Is there a gap in a qubit chain with the moves 001 ↔ 010 and 011 ↔ 101?

Each site of an infinite chain has the states |0⟩, |1⟩, and H = Σhᵢ, where hᵢ acts on 3 consecutive sites as 2P₁ + 2P₂ + P₃, with orthogonal projectors on
P₁: 2|001⟩ + 3|010⟩
P₂: 3|011⟩ − |101⟩
P₃: |111⟩
Bound Δ, the infimum of the positive spectrum over all finite defects and domain walls between zero-energy states.

All bounds are rounded outwards (lower ones down, upper ones up). The percentage after “at least” comes from the printed bounds, and is rounded down.

The moves conserve the count N(1). Up to period 3, the repeating pattern on which no term acts is 0.

Upper bounds. H maps a finite defect in such patterns only to other shapes and positions of it, and any positive level among these is at least Δ (z is the Bloch phase per step, tried at ±1). A search of hundreds of defects for low levels gave this example:
- …000 1 000… only hops, in steps of 1. On it 13H = 26 + 12z + 12z⁻¹. At z = −1 this is 2/13.

On 4 sites, h₁+h₂ splits the strings on which it acts into connected classes:
0001 0010 0100: [[8,12,0], [12,26,12], [0,12,18]]/13, eigenvalues 0, 14/13, 38/13
0011 0101: [[157,21], [21,103]]/65, characteristic polynomial 65x² − 260x + 242, eigenvalues 1.47, 2.53
0110 1001 1010: [[117,0,−39], [0,40,60], [−39,60,103]]/65, characteristic polynomial x(65x² − 260x + 242), eigenvalues 0, 1.47, 2.53
0111 1011 1101: [[14,−3,0], [−3,10,−3], [0,−3,1]]/5, characteristic polynomial 25x³ − 125x² + 146x − 1, eigenvalues 0.00689, 1.84, 3.15
1110: 1
1111: 2

On 5 sites, h₁+h₂+h₃ has these classes:
00001 00010 00100 01000: [[8,12,0,0], [12,26,12,0], [0,12,26,12], [0,0,12,18]]/13, characteristic polynomial x(x − 2)(169x² − 676x + 388), eigenvalues 0, (26 − 12√2)/13, 2, (26 + 12√2)/13
00011 00101 00110 01001 01010: [[157,21,0,0,0], [21,143,0,60,0], [0,0,157,0,21], [0,60,0,130,60], [0,0,21,60,193]]/65, eigenvalues 0.890, 2.16, 2.39, 2.79, …
00111 01011 01101 10011 10101: [[222,21,0,0,0], [21,220,−39,0,0], [0,−39,130,0,−39], [0,0,0,157,21], [0,0,−39,21,116]]/65, eigenvalues 1.16, 2.15, 2.61, 3.22, …
01100 10001 10010 10100: [[117,0,0,−39], [0,40,60,0], [0,60,130,60], [−39,0,60,103]]/65, characteristic polynomial x(x − 2)(845x² − 3380x + 2426), eigenvalues 0, 0.937, 2, 3.06
01110 10110 11001 11010: [[182,−39,0,0], [−39,130,0,−39], [0,0,40,60], [0,−39,60,103]]/65, characteristic polynomial 325x⁴ − 2275x³ + 5058x² − 3539x + 8, eigenvalues 0.00227, 1.43, 2.37, 3.19
01111 10111 11011 11101: [[19,−3,0,0], [−3,15,−3,0], [0,−3,10,−3], [0,0,−3,6]]/5, characteristic polynomial (x − 2)(x − 3)(25x² − 125x + 87), eigenvalues (25 − √277)/10, 2, 3, (25 + √277)/10
11100: 1
11110: 2
11111: 3

Lower bounds. Let εₘ be the least nonzero level of m consecutive terms with open ends. Terms more than 2 apart commute, so their products are ≥ 0, and ‖h‖ ≤ 2. Squaring the block and adding its translates, as Knabe did, then gives Δ ≥ (mεₘ − 2² × 2)/(m − 2), which no length below makes positive. A semidefinite program also finds a γ for which H² − γH splits into positive m-term pieces and positive distant products, so Δ ≥ γ.
m | largest matrix | εₘ ≥ | in the class of | unknowns in the program | γ | seconds
3 | 5 | 0.00226 | 01110 | 17 | 0.153846 | 0.03
4 | 9 | 0.000902 | 011100 | – | not run | <0.01
5 | 14 | 0.000382 | 0111000 | – | not run | 0.01
6 | 28 | 0.000166 | 01110000 | – | not run | 0.02
7 | 48 | 0.00007 | 011100000 | – | not run | 0.03
8 | 90 | 0.00003 | 0111000000 | – | not run | 0.05
9 | 165 | 0.00001 | 01110000000 | – | not run | 0.1

A short certificate, checked exactly, is M = (9/28){h₁,h₂} + (19/28){h₂,h₃} + {h₁,h₃} + ΣᵢΣ_P aᵢ(P) g(P) Pᵢ ≥ 0, where h = Σg(P) P:
projector | g | a₁, a₂, a₃ | g − Σa
P₁ | 2 | 27/91, 12/13, 57/91 | 2/13
P₂ | 2 | 1/3, 1/2, 79/78 | 2/13
P₃ | 1 | 1, 3/2, −43/26 | 2/13
The anticommutators have total weight 1 at each distance up to 2, as in H², and farther terms commute and have products ≥ 0. So the translates of M add up to at most H² − (2/13)H, and Δ ≥ 2/13. On each class of connected states on which a term acts, M is
00001 00010 00100 01000: [[456,1140,684,0], [1140,3066,2250,324], [684,2250,2376,810], [0,324,810,486]]/1183, characteristic polynomial x²(15379x² − 82992x + 55404), eigenvalues 0 (×2), 0.780, 4.62
00011 00101 00110 01001 01010: eigenvalues 0.00627, 1.19, 2.00, 3.31, …
00111 01011 01101 10011 10101: eigenvalues 0.220, 1.48, 3.03, 3.35, …
01100 10001 10010 10100: eigenvalues 0, 0.0802, 0.736, 4.28
01110 10110 11001 11010: eigenvalues 0.000199, 0.362, 2.23, 3.60
01111 10111 11011 11101: eigenvalues 0.230, 1.39, 3.92, 7.43
11100: 1
11110: 22/7
11111: 63/13

The certificate meets the defect's level, so Δ = 2/13 exactly. The level ε₉ ≤ 0.00002, with 34, 65, 1, <1, <1, ≈0, ≈0, ≈0, ≈0% of its energy on successive terms, lies at least 99% below Δ: the ends put it inside the bulk gap.